Magnetization steps of spins 1/2 on a 4×4 grid

All 16 sites have spin s = 1/2. H = Σ J Sᵢ·Sⱼ over 24 bonds:
J = 1 on 1–2, 1–5, 2–3, 2–6, 3–4, 3–7, 4–8, 5–6, 5–9, 6–7, 6–10, 7–8, 7–11, 8–12, 9–10, 9–13, 10–11, 10–14, 11–12, 11–15, 12–16, 13–14, 14–15, 15–16
Bound the lowest energy E(S) of each total spin. With M the total Sᶻ, which M are provably the ground state's in H − hM?

Bounds on E(S) are rounded outwards (lower ones down, upper ones up), and the largest ε is rounded up. Gaps, steps and percentages come from the printed numbers.

The polarized state has E(8) = 24×0.25 = 6. A magnon Σ uᵢS⁻ᵢ lowers this by ε if εuᵢ = Σⱼ J sⱼ(uᵢ − uⱼ). Here Σⱼ J sⱼ is 1 on {1,4,13,16}, 1.5 on {2,3,5,8,9,12,14,15} and 2 on {6,7,10,11}, which leads to ε(ε − 1)²(ε − 2)³(ε² − 2ε + 1/2)²(ε² − 4ε + 2)(ε² − 4ε + 7/2)² = 0. The largest ε is the top root of ε² − 4ε + 2, just under 3.4143. Magnons are bosons whose hard cores and SᶻSᶻ repulsion (J > 0) only raise the energy, so E(8 − k) ≥ 6 − 3.4143k, and ε is the saturation field.

For S = 6, split H − 3M into solvable pieces, whose minima add up to a lower bound. S(A) sums the spins on the sites A, and a ⊗ b → c gives the sizes of two spins and of their sum. M′ is a piece's own M:
  S₂·S₃ − M′ is least at 1/2 ⊗ 1/2 → 0: −0.75 − 1×0 = −0.75; likewise S₅·S₉, S₈·S₁₂ and S₁₄·S₁₅
  S(1,6)·S(2,5) − 2M′ is least at 1 ⊗ 1 → 1: −1 − 2×1 = −3; likewise S(3,8)·S(4,7), S(9,14)·S(10,13) and S(11,16)·S(12,15)
  S(6,11)·S(7,10) − M′ is least at 1 ⊗ 1 → 0: −2 − 1×0 = −2
The pieces' fields total 2 on 1, 4, 13, 16; 2 + 1 = 3 on 2, 3, 5…12, 14, 15. The field missing on single spins costs at most 4×1×(1/2) = 2. The sum is −4×0.75 − 4×3 − 2 − 2 = −19, so at M = S, E(S) ≥ −19 + 3S.

A moment bound minimizes ⟨H⟩ requiring only ⟨O†O⟩ ≥ 0 for spin polynomials O of a given degree (at degree 3, scalars and vectors on connected sites), and that S² acts as S(S+1) in the moments used. From degree 2 it also uses two facts about a sector's lowest state: ⟨[H, Sᵢ·Sⱼ×Sₖ]⟩ = 0, and ⟨[O, [H, O]]⟩ ≥ 0 for O = Σ c Sᵢ·Sⱼ. At S = 6 the sizes are 21 (<0.1 s), 757 (1 s) and 2087 (7 s) moments. Certified bounds on E(S), with the pieces retuned for each S:
S | multiplets | magnons ≥ | pieces ≥ | degree 1 ≥ | degree 2 ≥ | degree 3 ≥ | trial ≤
7 | 15 | 2.585 | 2.500 | −8.218 | 2.585 | 2.585 | 2.586
6 | 104 | −0.829 | −1.000 | −10.721 | −0.354 | −0.297 | −0.282
5 | 440 | −4.243 | −4.000 | −12.842 | −2.873 | −2.769 | −2.706
4 | 1260 | −7.658 | −6.000 | −14.589 | −5.015 | −4.889 | −4.796
3 | 2548 | −11.072 | −8.000 | −15.970 | −6.742 | −6.615 | −6.506
2 | 3640 | −14.486 | −9.750 | −16.992 | −8.017 | −7.903 | −7.790
1 | 3432 | −17.901 | −10.000 | −17.666 | −8.859 | −8.766 | −8.686
0 | 1430 | −21.315 | −10.000 | −18.001 | −9.247 | −9.200 | −9.189

Relative to the spectrum's width, about 6 + 9.189 = 15.189, the worst gaps to the trial energies are 80% for magnons (at S = 0), 13% for pieces (at S = 2), 71% for degree 1 (at S = 7), 1.6% for degree 2 (at S = 3) and 0.74% for degree 3 (at S = 2).

M = S is lowest wherever its trial energy − hS is below the lower bound − hS′ of every other spin S′. That proves these steps below saturation:
  M = 0 between h = 0 and −8.766 + 9.189 = 0.423
  M = 1 between h = −8.686 + 9.2 = 0.514 and −7.903 + 8.686 = 0.783
  M = 2 between h = −7.79 + 8.766 = 0.976 and −6.615 + 7.79 = 1.175
  M = 3 between h = −6.506 + 7.903 = 1.397 and −4.889 + 6.506 = 1.617
  M = 4 between h = −4.796 + 6.615 = 1.819 and −2.769 + 4.796 = 2.027
  M = 5 between h = −2.706 + 4.889 = 2.183 and −0.297 + 2.706 = 2.409
  M = 6 between h = −0.282 + 2.769 = 2.487 and 2.585 + 0.282 = 2.867
  M = 7 between h = 2.586 + 0.297 = 2.883 and 6 − 2.586 = 3.414
The widest of these, at 7/8 of the full M, spans 16% of the saturation field. The graph is bipartite, so Lieb–Mattis gives S = 0 at h = 0 without any numerics.